Building a superpotential for the attractive Hellmann potential, one function at a time

In the continuum in three dimensions, H = −½∇² + V(r) in atomic units, with V(r) = −(1 + e^(−r))/r. Bound the lowest level E with ℓ = 0 and with ℓ = 1 by factorizing H. Errors are relative to the binding energy.

Bounds are rounded outwards (lower ones down, upper ones up). Errors come from the printed numbers, unless stated otherwise; those marked "under" are worst cases, rounded up.

For ℓ = 0 and any φ(r), let A = d/dr − 1/r + φ. On reduced radial functions H = ½A†A + L, where L = V + ½(φ′ + 2φ/r − φ²), so E ≥ inf L (Barta), as A†A ≥ 0. If the solution of Au = 0 has a finite norm and energy, it gives the upper bound ⟨L⟩. Maximizing inf L is a convex problem. Of 27 candidate terms, each step adds the one that does best and can be rounded and proved in interval arithmetic, with near ties going to the shorter formula. A few of the others, picked by rank, are compared with it, using unrounded and uncertified optima. The tables give each step's bounds, L at a few radii, and the time to round and prove the lower bound. Errors are measured from the middle of the node count's interval.

1. Alone, 1/(2 + r) leaves an error of 26%. Using e^(−0.5r) instead would make it 1.3 times as large, and using a constant instead would make it 2.2 times as large. With φ = 5/(2 + r), L = −1/r + 5/(r(2 + r)) − 15/(2 + r)² − e^(−r)/r ≥ −1.62, tightest at r ≈ 0.51. Here u = r (2 + r)⁻⁵.
2. Adding a constant removes 99% of the error. That gain would be 95% as large with r/(4 + r²), 92% with r e^(−0.25r²) and under 1% with 1/r. With φ = 0.94/(2 + r) + 1.544, L = 0.544/r − 1.191968 + 0.94/(r(2 + r)) − 1.45136/(2 + r) − 0.9118/(2 + r)² − e^(−r)/r ≥ −1.2918, tightest at r ≈ 0.43 and 2.8. Here u = r (2 + r)^(−0.94) exp(−1.544r).
3. Adding e^(−2r) removes 95% of the error. That gain would be 99% as large with 1/(1 + r), 89% with r/(1 + r²) and under 1% with 1/r. With φ = 1.03/(2 + r) + 1.5171 − 0.0316e^(−2r), L = 0.5171/r − 1.150796205 + 1.03/(r(2 + r)) − 1.562613/(2 + r) − 1.04545/(2 + r)² − e^(−r)/r − 0.0316e^(−2r)/r + 0.07954036e^(−2r) + 0.032548e^(−2r)/(2 + r) − 0.00049928e^(−4r) ≥ −1.28734, tightest at r ≈ 0.28 and 1.1.
4. Adding r e^(−0.5r) removes 93% of the error. That gain would be 94% as large with r e^(−0.25r²). With φ = 0.989/(2 + r) + 1.5415 − 0.035982e^(−2r) − 0.016364r e^(−0.5r), φ′ = −0.989/(2 + r)² + 0.071964e^(−2r) + 0.008182(r − 2)e^(−0.5r) and L ≥ −1.287131, tightest at r ≈ 0.63 and 1.5.

A validated node count gives −1.28711543 < E < −1.28711542.
step | lower | error | upper | error | L(0.09) | L(0.35) | L(0.71) | L(1.3) | L(3) | time
1 | −1.62 | 26% | −1.240 | 3.7% | 1.88 | −1.51 | −1.54 | −1.19 | −0.62 | 7 ms
2 | −1.2918 | 0.36% | −1.2871103 | 0.00040% | −1.2081 | −1.2909 | −1.2894 | −1.2876 | −1.2913 | 20 ms
3 | −1.28734 | 0.017% | −1.28711511 | 0.000024% | −1.28540 | −1.28731 | −1.28725 | −1.28726 | −1.28051 | 60 ms
4 | −1.287131 | 0.0012% | −1.287115414 | under 2×10⁻⁶% | −1.287117 | −1.287119 | −1.287129 | −1.287125 | −1.28606 | 0.1 s

Refitting without one term multiplies the final unrounded error by 6100 (1/(2 + r)), 940 (a constant), 110 (e^(−2r)) and 15 (r e^(−0.5r)). At step 3 the dual optimum (uncertified), the lowest-energy distribution that these terms can't rule out, puts probabilities 0.34 and 0.66 at r ≈ 0.270 and 1.06. Its ⟨r⟩ ≈ 0.791 and ⟨V⟩ ≈ −3.06 compare with the true 0.809 and −3.06.

For ℓ = 1, L = V + ½(φ′ + 4φ/r − φ²).

1. Alone, 1/(5 + r) leaves an error of 13%. Using e^(−0.1r) instead would make it 1.5 times as large, and using 1/√r instead would make it 2.1 times as large. With φ = 5/(5 + r), L = −1/r + 10/(r(5 + r)) − 15/(5 + r)² − e^(−r)/r ≥ −0.168, tightest at r ≈ 2.9. Here u = r² (5 + r)⁻⁵.
2. Adding e^(−0.2r) removes 41% of the error. That gain would be 97% as large with r e^(−r). With φ = 9/(5 + r) − 0.8e^(−0.2r), L = −1/r − 1.6e^(−0.2r)/r + 0.08e^(−0.2r) + 18/(r(5 + r)) − 0.32e^(−0.4r) + 7.2e^(−0.2r)/(5 + r) − 45/(5 + r)² − e^(−r)/r ≥ −0.16, tightest at r ≈ 4.2. Here u = r² (5 + r)⁻⁹ exp(−4e^(−0.2r)).
3. Adding r/(100 + r²) removes 99% of the error. That gain would be 98% as large with e^(−0.5r). With φ = 21.1/(5 + r) − 3.2072e^(−0.2r) − 8.297r/(100 + r²), φ′ = −21.1/(5 + r)² + 0.64144e^(−0.2r) + 8.297(10 + r)(r − 10)/(100 + r²)² and L ≥ −0.14851, tightest at r ≈ 3.6 and 7.5.

A validated node count gives −0.14837175 < E < −0.14837173.
step | lower | error | upper | error | L(0.8) | L(2.1) | L(3.7) | L(6) | L(10) | time
1 | −0.168 | 13% | −0.136 | 8.3% | −0.102 | −0.161 | −0.164 | −0.140 | −0.100 | 10 ms
2 | −0.16 | 7.8% | −0.14775 | 0.42% | −0.081 | −0.140 | −0.158 | −0.154 | −0.132 | 20 ms
3 | −0.14851 | 0.093% | −0.1483693 | 0.0016% | −0.14716 | −0.14836 | −0.14850 | −0.14843 | −0.14749 | 60 ms

At step 3 the dual optimum (uncertified), the lowest-energy distribution that these terms can't rule out, puts probabilities 0.137, 0.657 and 0.206 at r ≈ 1.28, 3.55 and 7.55. Its ⟨r⟩ ≈ 4.06 and ⟨V⟩ ≈ −0.354 compare with the true 4.07 and −0.353.

These factorizations alone put the excitation energy between 1.13860 and 1.13877.